Rotational levels of ¹²⁰Sn¹⁹F⁺ up to J = 80

For the ¹Σ⁺ state of ¹²⁰Sn¹⁹F⁺, let ρ = r/(1.871 Å) > 0 be the scaled bond length and z = 1 − 1/ρ. At rotational quantum number J, in cm⁻¹,

H_J = 0.2936(−d²/dρ² + J(J + 1)/ρ²) + V, V = 421900z² − 498000z³ − 261000z⁴ − 1843000z⁵ + 21000000z⁶.

The constant B = 0.2936 belongs to the reduced mass 16.4 u. V was fitted to CCSD(T)/def2-TZVPP energies from 1.69 to 2.19 Å (rms error 3 cm⁻¹ about its unrounded minimum) and made to keep a single well outside that range; the rounded numbers define H_J.

Bound the lowest eigenvalue E(J) for J ≤ 80, and the rotational constant B₀ = 0.2936⟨1/ρ²⟩ of the J = 0 state. All claims are about this model, not about experiment.

Bounds, including the coefficients of linear ones, the range of B₀'s percentage change and any figure marked "at least", are rounded outwards (lower ones down, upper ones up). Gaps and percentages come from the printed numbers.

By Sturm's theorem V ≥ 330000(z − 0.00026)² − 0.11 for all z < 1. The right side is Kratzer's potential, 330000/ρ² − 659828.4/ρ + 329828.3. Its 1/ρ² term joins the centrifugal one, leaving a Coulomb problem at any J. With g = 330000/0.2936 = 1123978.20 and n = ½ + √(g + (J + ½)²),

E(J) ≥ 330000·0.99974²·(1 − g/n²) − 0.11.

At J = 0, n = 1060.678500 and E ≥ 310.8; at J = 80, n = 1063.730197 and E ≥ 2198.8. The curve 329000z², also under V and with its own g = 1120572.21, gives a lower bound β on the next level when n is raised by 1.

Trial functions ρ^p exp(−bρ) have rational moments. For J = 0 take p = 1197.9 and b = 1196, so that (2395.8 − k)⟨zᵏ⁺¹⟩ = (3.8 − 2k)⟨zᵏ⟩ + k⟨zᵏ⁻¹⟩ and ⟨z⟩ = 0.00159, ⟨z²⟩ = 0.000418764, ⟨z³⟩ = 1.29×10⁻⁶, ⟨z⁴⟩ = 5.24×10⁻⁷, ⟨z⁵⟩ = 1.24×10⁻⁹ and ⟨z⁶⟩ = 1.09×10⁻⁹. The kinetic energy is 0.2936·1196²/2394.8 = 175.368 and ⟨V⟩ = 176.676 − 0.643 − 0.137 − 0.002 + 0.023. The sum ε, rounded up below, is an upper bound, and with the variance σ² Temple's lower bound is ε − σ²/(β − ε).

J | Kratzer's bound | p | b | ε | σ² | β | Temple's bound
0 | 310.8 | 1197.9 | 1196 | 351.29 | 112 | 930.4 | 351.09
20 | 433.8 | 1197.24 | 1195 | 474.23 | 112 | 1053.2 | 474.02
40 | 790.7 | 1196.3 | 1193 | 830.92 | 112 | 1409.2 | 830.72
60 | 1379.8 | 1194.95 | 1190 | 1420.18 | 111 | 1997 | 1419.97
80 | 2198.8 | 1190.3 | 1183 | 2240.00 | 112 | 2814 | 2239.80

At J = 80 the gap between the bounds, relative to the rotational energy 1889, is 2.2% with Kratzer's curve (200 ms) and 0.011% with Temple's (70 ms, given β). Mixing in the powers ρ^(p−2) to ρ^(p+2) gives [2239.943579, 2239.943652], or 3.9×10⁻⁶% (4 ms, given β, p and b), and with ρ^(p−4) to ρ^(p+4) the gap is 1.1×10⁻⁷% (6 ms). Those nine functions give 351.232323 ≤ E(0) ≤ 351.232324, 474.170064 ≤ E(20) ≤ 474.170065, 830.865451 ≤ E(40) ≤ 830.865452, 1420.119291 ≤ E(60) ≤ 1420.119292 and 2239.943640 ≤ E(80) ≤ 2239.943642.

H_J is linear in λ = J(J + 1), so E is a minimum of linear functions and concave in λ. It lies above the chord from λ = 0 to 6480, and below the line given by the J = 0 trial function, whose ⟨1/ρ²⟩ is 2392²/(2395.8·2394.8). For all 81 values of J at once,

351.232 + 0.291467λ ≤ E(J) ≤ 351.29 + 0.292792λ.

At J = 40 (λ = 1640) this reads 829.23788 ≤ E ≤ 831.46888. The chord loses 1.6 there, against 40 for Kratzer's curve.

B₀ is the slope at λ = 0, so it lies between the slopes of the chords on either side. The operator is just as well defined for the unphysical λ = ±¼. Thirteen functions give E ≥ 351.159124632 at λ = −¼, E ≤ 351.232323357 at 0 and E ≥ 351.305522054 at ¼, so 0.29279478 ≤ B₀ ≤ 0.29279490. Zero-point motion thus changes the rotational constant of ¹²⁰Sn¹⁹F⁺ by −0.2743% to −0.2742%. Dunham's first-order estimate, with ω = 2√(0.2936·421900) and a₁ = −498000/421900 − 2, is B + 3B²(1 + a₁)/ω = 0.29279896, too high by at least 4.0×10⁻⁶.

Concavity also makes the rigid rotor E(0) + B₀λ an upper bound. Its certified excess, beside the usual centrifugal estimate (0.2936²/421900)λ², is:

J | excess | estimate
20 | [0.036065, 0.036118] | 0.0360414
40 | [0.55031, 0.55051] | 0.549529
60 | [2.74192, 2.74237] | 2.73694
80 | [8.59885, 8.59964] | 8.5793

At J = 80 the estimate is too low by at least 0.019.

Gaps and ratios use the printed bounds unless stated. Intermediate decimals and uncertified values are each rounded from full precision.